Order of two Bloch levels at X in an orthorhombic lattice with space group Pmma

A particle in the infinite continuum has H = −∇² + V, with

V = 0.4 C₁ − 0.4 C₂ + 0.5 C₃
C₁ = cos y
C₂ = cos y cos z
C₃ = sin x cos y sin z

The coordinates are the phases bᵢ·r of the cell's reciprocal basis, so ∇² = ∂x² + 0.75∂y² + 1.25∂z², with energies in units of ħ²b₁²/2m. Reciprocal vectors G = (h, j, l) have integer entries, and |G|² = h² + 0.75j² + 1.25l².

At Bloch vector k = (1/2, 0, 0), sector A is even under (x, y, z) → (x, −y, z), and odd under (−x + π, y, z). Sector B is odd under (−x + π, y, z) and (x, −y, z). Bound their lowest levels, E_A and E_B, and Δ = E_B − E_A.

Bounds are rounded outwards (lower ones down, upper ones up). Percentages and bounds on Δ come from the printed numbers.

Term by term V ≥ −(0.4×1 + 0.4×1 + 0.5×1) = −1.3, and subdividing the cell proves V ≥ v = −1.05.

Sector A has symmetrized waves of kinetic energy 0.25, 1, 1.5, …, of which 15 are needed.

function | kinetic energy t | mean square
f₁ = cos(x/2) − sin(x/2) | 0.25 | 1
f₂ = cos(x/2) cos y − sin(x/2) cos y | 1 | 1/2
f₃ = cos(x/2 + z) − sin(x/2 − z) | 1.5 | 1
f₄ = sin(x/2 + z) − cos(x/2 − z) | 1.5 | 1
f₅ = cos(x/2 + z) cos y − sin(x/2 − z) cos y | 2.25 | 1/2
f₆ = sin(x/2 + z) cos y − cos(x/2 − z) cos y | 2.25 | 1/2
f₇ = cos(x/2) cos 2y − sin(x/2) cos 2y | 3.25 | 1/2
f₈ = cos(3x/2 + z) + sin(3x/2 − z) | 3.5 | 1
f₉ = sin(3x/2 + z) + cos(3x/2 − z) | 3.5 | 1
f₁₀ = cos(3x/2 + z) cos y + sin(3x/2 − z) cos y | 4.25 | 1/2
f₁₁ = sin(3x/2 + z) cos y + cos(3x/2 − z) cos y | 4.25 | 1/2
f₁₂ = cos(x/2 + z) cos 2y − sin(x/2 − z) cos 2y | 4.5 | 1/2
f₁₃ = sin(x/2 + z) cos 2y − cos(x/2 − z) cos 2y | 4.5 | 1/2
f₁₄ = cos(3x/2 + z) cos 2y + sin(3x/2 − z) cos 2y | 6.5 | 1/2
f₁₅ = sin(3x/2 + z) cos 2y + cos(3x/2 − z) cos 2y | 6.5 | 1/2

C₁f₁ = f₂
C₂f₁ = (1/2) f₅ − (1/2) f₆
C₃f₁ = −(1/4) f₅ − (1/4) f₆ − (1/4) f₁₀ + (1/4) f₁₁
Vf₁ = 0.4 f₂ − 0.325 f₅ + 0.075 f₆ − 0.125 f₁₀ + 0.125 f₁₁
C₁f₂ = (1/2) f₁ + (1/2) f₇
C₂f₂ = (1/4) f₃ − (1/4) f₄ + (1/4) f₁₂ − (1/4) f₁₃
C₃f₂ = −(1/8) f₃ − (1/8) f₄ − (1/8) f₈ + (1/8) f₉ − (1/8) f₁₂ − (1/8) f₁₃ − (1/8) f₁₄ + (1/8) f₁₅
Vf₂ = 0.2 f₁ − 0.1625 f₃ + 0.0375 f₄ + 0.2 f₇ − 0.0625 f₈ + 0.0625 f₉ − 0.1625 f₁₂ + 0.0375 f₁₃ − 0.0625 f₁₄ + 0.0625 f₁₅

So f₁ has energy θ = 0.25, and squared couplings (after normalization) w₂ = 0.4²/2 = 0.08, w₅ = 0.325²/2 = 0.0528125, w₆ = 0.075²/2 = 0.0028125, w₁₀ = 0.125²/2 = 0.0078125 and w₁₁ = 0.125²/2 = 0.0078125. Orthogonal to f₁ and f₂, H ≥ t + v ≥ 1.5 − 1.05 = 0.45. So E = 0.084 is a lower bound if the Schur complement of H − E on f₁ and f₂ is nonnegative. Each other function lowers that by at most the product of its couplings over t + v − E, which leaves [[a, b], [b, c]], with
a = 0.166 − 0.055625/1.116 − 0.015625/3.116 ≥ 0.1111
c = 0.458 − 0.0278125/0.366 − 0.02/2.116 − 0.0078125/2.366 − (89/6400)/3.366 − (1/256)/5.366 ≥ 0.3643
b = 0.2
As a > 0 and ac ≥ b², E_A ≥ 0.084. From above, f₁ + u f₂ has energy (0.25 + 0.4 u + 0.5 u²)/(1 + 0.5 u²), and u = −0.47 gives E_A ≤ 0.156.

Sector B starts at t = 1, 2.25, 2.25, …, of which 15 are needed.

function | t | mean square
g₁ = cos(x/2) sin y − sin(x/2) sin y | 1 | 1/2
g₂ = sin(x/2 + z) sin y − cos(x/2 − z) sin y | 2.25 | 1/2
g₃ = cos(x/2 + z) sin y − sin(x/2 − z) sin y | 2.25 | 1/2
g₄ = cos(x/2) sin 2y − sin(x/2) sin 2y | 3.25 | 1/2
g₅ = sin(3x/2 + z) sin y + cos(3x/2 − z) sin y | 4.25 | 1/2
g₆ = cos(3x/2 + z) sin y + sin(3x/2 − z) sin y | 4.25 | 1/2
g₇ = sin(x/2 + z) sin 2y − cos(x/2 − z) sin 2y | 4.5 | 1/2
g₈ = cos(x/2 + z) sin 2y − sin(x/2 − z) sin 2y | 4.5 | 1/2
g₉ = sin(3x/2 + z) sin 2y + cos(3x/2 − z) sin 2y | 6.5 | 1/2
g₁₀ = cos(3x/2 + z) sin 2y + sin(3x/2 − z) sin 2y | 6.5 | 1/2
g₁₁ = cos(x/2) sin 3y − sin(x/2) sin 3y | 7 | 1/2
g₁₂ = sin(x/2 + z) sin 3y − cos(x/2 − z) sin 3y | 8.25 | 1/2
g₁₃ = cos(x/2 + z) sin 3y − sin(x/2 − z) sin 3y | 8.25 | 1/2
g₁₄ = sin(3x/2 + z) sin 3y + cos(3x/2 − z) sin 3y | 10.25 | 1/2
g₁₅ = cos(3x/2 + z) sin 3y + sin(3x/2 − z) sin 3y | 10.25 | 1/2

C₁g₁ = (1/2) g₄
C₂g₁ = −(1/4) g₇ + (1/4) g₈
C₃g₁ = −(1/8) g₇ − (1/8) g₈ + (1/8) g₉ − (1/8) g₁₀
Vg₁ = 0.2 g₄ + 0.0375 g₇ − 0.1625 g₈ + 0.0625 g₉ − 0.0625 g₁₀
C₁g₄ = (1/2) g₁ + (1/2) g₁₁
C₂g₄ = −(1/4) g₂ + (1/4) g₃ − (1/4) g₁₂ + (1/4) g₁₃
C₃g₄ = −(1/8) g₂ − (1/8) g₃ + (1/8) g₅ − (1/8) g₆ − (1/8) g₁₂ − (1/8) g₁₃ + (1/8) g₁₄ − (1/8) g₁₅
Vg₄ = 0.2 g₁ + 0.0375 g₂ − 0.1625 g₃ + 0.0625 g₅ − 0.0625 g₆ + 0.2 g₁₁ + 0.0375 g₁₂ − 0.1625 g₁₃ + 0.0625 g₁₄ − 0.0625 g₁₅

Here θ = 1, and w₄ = 0.2² = 0.04, w₇ = 0.0375² = 9/6400, w₈ = 0.1625² = 169/6400, w₉ = 0.0625² = 1/256 and w₁₀ = 0.0625² = 1/256. Keeping g₁ and g₄, with E = 0.9683 below 2.25 − 1.05:
a = 0.0317 − 0.0278125/2.4817 − 0.0078125/4.4817 ≥ 0.01874
c = 2.2817 − 0.0278125/0.2317 − 0.0078125/2.2317 − 0.04/4.9817 − 0.0278125/6.2317 − 0.0078125/8.2317 ≥ 2.14472
b = 0.2
As a > 0 and ac ≥ b², E_B ≥ 0.9683. From above, g₁ + u g₄ has energy (1 + 0.4 u + 3.25 u²)/(1 + u²), and u = −0.088 gives E_B ≤ 0.9824.

So far 0.8123 ≤ Δ ≤ 0.8984, which already puts A lower. Now let P project on a sector's n functions of least kinetic energy, listed above or not. Ritz's upper bound ignores the rest. Schur's lower bound keeps the couplings to them, but lowers V to −1.05 among them. Aronszajn's lowers W = V + 1.05 ≥ 0 to WP(PWP)⁻¹PW, and also bounds the second level, which Temple's inequality needs.

sector | n | Ritz (upper) | Schur | Aronszajn | Temple | (upper − best lower)/splitting | time
A | 1 | 0.25 | −0.24 | −0.18 | −0.94 | 50% | 4 ms
A | 4 | 0.151 | 0.088 | 0.096 | 0.050 | 6.4% | 5 ms
A | 9 | 0.1212 | 0.1136 | 0.1138 | 0.0928 | 0.86% | 5 ms
A | 20 | 0.11552 | 0.11516 | 0.11517 | 0.11313 | 0.041% | 6 ms
A | 45 | 0.1152150 | 0.1152126 | 0.1152126 | 0.1151851 | 0.00028% | 9 ms
B | 1 | 1.000 | 0.954 | 0.956 | 0.621 | 5.1% | 4 ms
B | 3 | 1.000 | 0.953 | 0.957 | 0.920 | 5.0% | 4 ms
B | 7 | 0.983 | 0.968 | 0.969 | 0.951 | 1.6% | 4 ms
B | 16 | 0.97251 | 0.97238 | 0.97238 | 0.97184 | 0.015% | 5 ms
B | 36 | 0.9724000 | 0.9723974 | 0.9723975 | 0.9723761 | 0.00029% | 8 ms

Hence 0.8571825 ≤ Δ ≤ 0.8571874, and A is lower. Among all the levels at this k (uncertified), E_A is shared by bands 1 and 2 and E_B is shared by bands 5 and 6.

First-order perturbation theory gives Δ = 0.75. Second order gives 0.25 − 0.08/0.75 − 0.055625/2 − 0.015625/4 ≈ 0.111615 for A, which is provably too low, by about 0.42% of |Δ|. For B it gives 1 − 0.04/2.25 − 0.0278125/3.5 − 0.0078125/5.5 ≈ 0.972855, which is provably too high, by about 0.053% of |Δ|.

Against E_A ≈ 0.11521, at n = 9 the Ritz value, 0.12120, is 0.00599 too high and the Schur bound, 0.11364, is 0.00157 too low. The omitted part of the state has mean kinetic energy 4.3 and mean potential −0.3 (uncertified), where the bound assumes −1.05. Giving every omitted function the least of their kinetic energies, 3.5, makes the Schur bound 0.11090, which multiplies its error by 2.7. Using the floor −1.3 instead makes the Schur bound 0.11298, which multiplies its error by 1.4.